Six spin-½ electrons on Haldane's sphere at 2l = 8 with Coulomb repulsion, total spin 0

N = 6 spin-½ electrons share the 9 orbitals of one Landau level on a sphere, a finite shell with l = 4. That is the value 2l = 2 N − 4 of the Haldane–Rezayi ν = 1/2 state. With n_m the number of pairs of angular momentum 2l − m (spin triplets for odd m, singlets otherwise), and Haldane's pseudopotentials V_m as coefficients,
H = 0.9872 n₀ + 0.5085 n₁ + 0.3937 n₂ + 0.3394 n₃ + 0.308 n₄ + 0.2883 n₅ + 0.2757 n₆ + 0.2682 n₇ + 0.2647 n₈.
These are the rounded values for 1/r (in units of e²/εℓ) in the n = 0 Landau level, with r the chord in magnetic lengths ℓ and radius √4. There is no neutralizing background. Bound the lowest energy E with total spin S = 0.

Bounds are rounded outwards (lower ones down, upper ones up), and the certificate's constant down. Gaps come from the printed numbers, and the shares of the excess are rounded to sum to 100%.

The 9 numbers n_m ≥ 0 sum to 15, of which S(S + 1)/2 + 3N(N − 2)/8 = 9 are triplets. Spread evenly over the pair states they give 7.055, the mean energy of all 2,520 states with S = S_z = 0. The best S = 0 vector in 500 occupation states (40 ms) gives E ≤ 5.554. Gaps to the upper bound are given as shares of the 1.501 gained below that mean.

Minimizing ⟨H⟩ over mean n_m, under conditions that every state obeys, bounds E from below. The rank-k density multipole has the square G_k = 6 + 2 Σ R_k(m) n_m ≥ 0, where the 6j symbol in R_k(m) = 9(−1)^m{4 4 8−m; 4 4 k} makes it a polynomial in x = (8 − m)(9 − m)/40 − 1: R₁ = x, R₂ = (120 x² + 3 x − 40)/77. The spin density gives G′_k = 18 + 2 (Σ_triplet − 3 Σ_singlet) R_k n_m ≥ 0.
With G₁ alone, the minimum 5.253 has n₂ = 45/11, n₃ = 9 and n₄ = 21/11, where R₁ ≈ 0.050, −0.250, −0.500 and G₁ = 0.
With G₁ and G₂ alone, the minimum 5.464 has n₁ ≈ 1.50, n₂ = 6, n₃ = 60/13 and n₇ = 26/9, where R₂ ≈ −0.255, −0.514, −0.432, 0.850 and G₁ = G₂ = 0.
Each row gives the bound, and the multipole that its minimum violates most (relative to its constant term), both from unrounded n_m.
conditions | E ≥ | gap | worst multipole | time
G_k, k ≤ 1 | 5.253 | 20% | G₂ = −6.5 | <1 ms
G_k, k ≤ 2 | 5.464 | 6.0% | G′₅ = −1.9 | <1 ms
all G_k, G′_k | 5.465 | 5.9% | all ≥ 0 | 3 ms
Onsager's choice, subtracting the potential's own multipole expansion, gives 4.955 (gap 40%).

A rounded certificate for the full linear program subtracts
0.1197 G₁ + 0.0375 G₂ + 0.001 G′₅ + 0.0094 (triplets − 9)
from H, leaving the constant −0.87660 and pair energies ≥ 0.42278. So E ≥ 15·0.42278 − 0.87660 ≥ 5.465. The best trial state's excess of 0.089 over that sits, by unrounded values, in G₂ (44%), n₄ (21%), n₅ (19%), G′₅ (9%) and n₆ (6%), with the other 1% in smaller terms.

For cubic O, O†O + OO† has no three-body part, so it constrains the n_m too. Its positivity for O = a†a†a† (T1: 18 blocks up to 3×3, 30 ms) leaves the bound as it is. Adding O = a†a†a (T2: 24 blocks up to 9×9, 90 ms) gives 5.528 (gap 1.7%). In all, 5.528 ≤ E ≤ 5.554, with the lower bound from the run with T2, whose own certificate isn't printed.

The mean n_m at each optimum, and the structure factor from all the unrounded n_m (uncertified):
m | x | spread evenly | linear program | + T1, T2 | best trial
0 | 0.80 | 2.27 | 0 | 0.00 | 0.002
1 | 0.40 | 3.75 | 1.56 | 2.59 | 2.96
2 | 0.05 | 1.73 | 5.78 | 4.63 | 4.30
3 | −0.25 | 2.75 | 4.82 | 3.14 | 2.44
4 | −0.50 | 1.20 | 0 | 1.07 | 1.31
5 | −0.70 | 1.75 | 0 | 1.71 | 2.51
6 | −0.85 | 0.67 | 0 | 0.21 | 0.33
7 | −0.95 | 0.75 | 2.62 | 1.56 | 1.09
8 | −1.00 | 0.13 | 0.22 | 0.09 | 0.07
G_k/6 for k = 1, …, 8, linear program: 0, 0, 0.26, 2.47, 0.95, 0.73, 1.08, 0.34.
+ T1, T2: 0.00, 0.12, 0.56, 1.45, 1.13, 1.02, 0.93, 0.52.
Best trial: 0.00, 0.17, 0.65, 1.06, 1.26, 1.14, 0.81, 0.60.

The same conditions, spin by spin:
S | E ≥ | E ≤
0 | 5.528 | 5.554
1 | 5.532 | 5.598
2 | 5.546 | 5.639
3 | 5.590 | 5.667
The ground state must have S = 0, 1 or 2. A Zeeman term −B S_z forces S = 3 when B > 0.121, and can't when 0 ≤ B < 0.012.